A ground-state mean from energy bounds: the transverse-field Ising model on an open chain of five sites

Each site has a spin ½ with Pauli matrices X, Y, Z, and a string is a product of these. Enclose ⟨O⟩ in any ground state, for
  (a) H = 2Z₁Z₂ + 4Z₂Z₃ + 4Z₃Z₄ + 2Z₄Z₅ − 4X₁ − 5X₂ − 5X₃ − 5X₄ − 4X₅
    O = −Z₁Z₂ − Z₂Z₃ − Z₃Z₄ − Z₄Z₅
  (b) H = −2Z₁Z₂ − Z₂Z₃ − Z₃Z₄ − 2Z₄Z₅ − X₁ − 5X₂ − 5X₃ − 5X₄ − X₅
    O = X₁ + X₂ + X₃ + X₄ + X₅

Bounds are rounded outwards (lower ones down, upper ones up). Percentages come from the rounded numbers as printed.

(a) For an upper bound, start from the state with X₁ = X₂ = X₃ = X₄ = X₅ = 1. With c = cos θ and s = sin θ, U = exp(iθG/2) has U†PU = cP + i·sPG if P anticommutes with G. Apply U in turn for
  G = Y₃Z₄, c₁ = 12/13, s₁ = −5/13
  G = Y₂Z₃, c₂ = 12/13, s₂ = −5/13
  G = Y₁Z₂, c₃ = 40/41, s₃ = −9/41
  G = Z₄Y₅, c₄ = 40/41, s₄ = −9/41
Only products of the fixed strings have nonzero means in the starting state, so ⟨Z₁Z₂⟩ = s₃ = −9/41, ⟨Z₂Z₃⟩ = s₂ = −5/13, ⟨Z₃Z₄⟩ = s₁ = −5/13, ⟨Z₄Z₅⟩ = s₄ = −9/41, ⟨X₁⟩ = c₃ = 40/41, ⟨X₂⟩ = c₂c₃ = 480/533, ⟨X₃⟩ = c₁c₂ = 144/169, ⟨X₄⟩ = c₁c₄ = 480/533, ⟨X₅⟩ = c₄ = 40/41. This gives ⟨H⟩ = 2·(−9/41) + 4·(−5/13) + 4·(−5/13) + 2·(−9/41) − 4·(40/41) − 5·(480/533) − 5·(144/169) − 5·(480/533) − 4·(40/41) ≤ −25.0258.

If K = H + λO has ⟨K⟩ ≥ L in every state, then in a ground state λ⟨O⟩ is at least L minus the trial energy.

For λ = 3/2, K = (1/2)Z₁Z₂ + (5/2)Z₂Z₃ + (5/2)Z₃Z₄ + (1/2)Z₄Z₅ − 4X₁ − 5X₂ − 5X₃ − 5X₄ − 4X₅. On any set of mutually anticommuting strings P, Σ⟨P⟩² ≤ 1, because the operator Σ⟨P⟩P has the mean Σ⟨P⟩² and squares to that same number. These inequalities can be added with weights. The weighted sets
  3 × {Z₁Z₂, X₁}
  4 × {Z₂Z₃, X₂}
  2 × {Z₂Z₃, X₃}
  2 × {Z₃Z₄, X₃}
  4 × {Z₃Z₄, X₄}
  3 × {Z₄Z₅, X₅}
add up to 3⟨Z₁Z₂⟩² + 6⟨Z₂Z₃⟩² + 6⟨Z₃Z₄⟩² + 3⟨Z₄Z₅⟩² + 3⟨X₁⟩² + 4⟨X₂⟩² + 4⟨X₃⟩² + 4⟨X₄⟩² + 3⟨X₅⟩² ≤ 18. By Cauchy–Schwarz, with each squared coupling divided by its coefficient in that sum,
  ⟨K⟩² ≤ 18·((1/4)/3 + (25/4)/6 + (25/4)/6 + (1/4)/3 + 16/3 + 25/4 + 25/4 + 25/4 + 16/3) = 570,
so ⟨O⟩ ≥ (−√570 + 25.0258)/(3/2) ≥ 0.767.

For λ = −2, K = 4Z₁Z₂ + 6Z₂Z₃ + 6Z₃Z₄ + 4Z₄Z₅ − 4X₁ − 5X₂ − 5X₃ − 5X₄ − 4X₅. The weighted sets
  5 × {Z₁Z₂, X₁}
  1 × {Z₁Z₂, X₂}
  5 × {Z₂Z₃, X₂}
  3 × {Z₂Z₃, X₃}
  3 × {Z₃Z₄, X₃}
  5 × {Z₃Z₄, X₄}
  1 × {Z₄Z₅, X₄}
  5 × {Z₄Z₅, X₅}
add up to 6⟨Z₁Z₂⟩² + 8⟨Z₂Z₃⟩² + 8⟨Z₃Z₄⟩² + 6⟨Z₄Z₅⟩² + 5⟨X₁⟩² + 6⟨X₂⟩² + 6⟨X₃⟩² + 6⟨X₄⟩² + 5⟨X₅⟩² ≤ 28. By Cauchy–Schwarz,
  ⟨K⟩² ≤ 28·(16/6 + 36/8 + 36/8 + 16/6 + 16/5 + 25/6 + 25/6 + 25/6 + 16/5) = 13958/15,
so ⟨O⟩ ≤ (√(13958/15) − 25.0258)/2 ≤ 2.740.

Hence 0.767 ≤ ⟨O⟩ ≤ 2.740, which is 25% of [−4, 4]. Numerically (uncertified) ⟨O⟩ ≈ 1.289.

(b) For an upper bound, take these blocks side by side (unnormalized, with Z = 1 on ↑):
  6|↑↑↑⟩ + 5|↑↑↓⟩ + 4|↑↓↑⟩ + 4|↑↓↓⟩ + 4|↓↑↑⟩ + 4|↓↑↓⟩ + 5|↓↓↑⟩ + 6|↓↓↓⟩ on sites 1, 2 and 3, with ⟨X₁⟩ = ⟨X₂⟩ = 88/93, ⟨X₃⟩ = 92/93, ⟨Z₃⟩ = 0, ⟨Z₁Z₂⟩ = 29/93, ⟨Z₂Z₃⟩ = 11/93
  4|↑↑⟩ + 3|↑↓⟩ + 3|↓↑⟩ + 4|↓↓⟩ on sites 4 and 5, with ⟨X₄⟩ = ⟨X₅⟩ = 24/25, ⟨Z₄⟩ = 0, ⟨Z₄Z₅⟩ = 7/25
A term's mean is the product of its parts' means in the blocks. This gives ⟨H⟩ = −2·(29/93) − 11/93 − 2·(7/25) − 88/93 − 5·(88/93) − 5·(92/93) − 5·(24/25) − 24/25 ≤ −17.6855.

For λ = 1, K = −2Z₁Z₂ − Z₂Z₃ − Z₃Z₄ − 2Z₄Z₅ − 4X₂ − 4X₃ − 4X₄. The weighted sets
  2 × {Z₁Z₂, X₂}
  1 × {Z₂Z₃, X₃}
  1 × {Z₃Z₄, X₃}
  2 × {Z₄Z₅, X₄}
add up to 2⟨Z₁Z₂⟩² + ⟨Z₂Z₃⟩² + ⟨Z₃Z₄⟩² + 2⟨Z₄Z₅⟩² + 2⟨X₂⟩² + 2⟨X₃⟩² + 2⟨X₄⟩² ≤ 6. By Cauchy–Schwarz,
  ⟨K⟩² ≤ 6·(4/2 + 1 + 1 + 4/2 + 16/2 + 16/2 + 16/2) = 180,
so ⟨O⟩ ≥ (−√180 + 17.6855) ≥ 4.269.

For λ = −4, K = −2Z₁Z₂ − Z₂Z₃ − Z₃Z₄ − 2Z₄Z₅ − 5X₁ − 9X₂ − 9X₃ − 9X₄ − 5X₅. The weighted sets
  1 × {Z₁Z₂, X₁}
  2 × {Z₁Z₂, X₂}
  1 × {Z₂Z₃, X₃}
  1 × {Z₃Z₄, X₃}
  2 × {Z₄Z₅, X₄}
  1 × {Z₄Z₅, X₅}
add up to 3⟨Z₁Z₂⟩² + ⟨Z₂Z₃⟩² + ⟨Z₃Z₄⟩² + 3⟨Z₄Z₅⟩² + ⟨X₁⟩² + 2⟨X₂⟩² + 2⟨X₃⟩² + 2⟨X₄⟩² + ⟨X₅⟩² ≤ 8. By Cauchy–Schwarz,
  ⟨K⟩² ≤ 8·(4/3 + 1 + 1 + 4/3 + 25 + 81/2 + 81/2 + 81/2 + 25) = 4228/3,
so ⟨O⟩ ≤ (√(4228/3) − 17.6855)/4 ≤ 4.964.

Hence 4.269 ≤ ⟨O⟩ ≤ 4.964, which is 7.0% of [−5, 5]. Numerically ⟨O⟩ ≈ 4.768.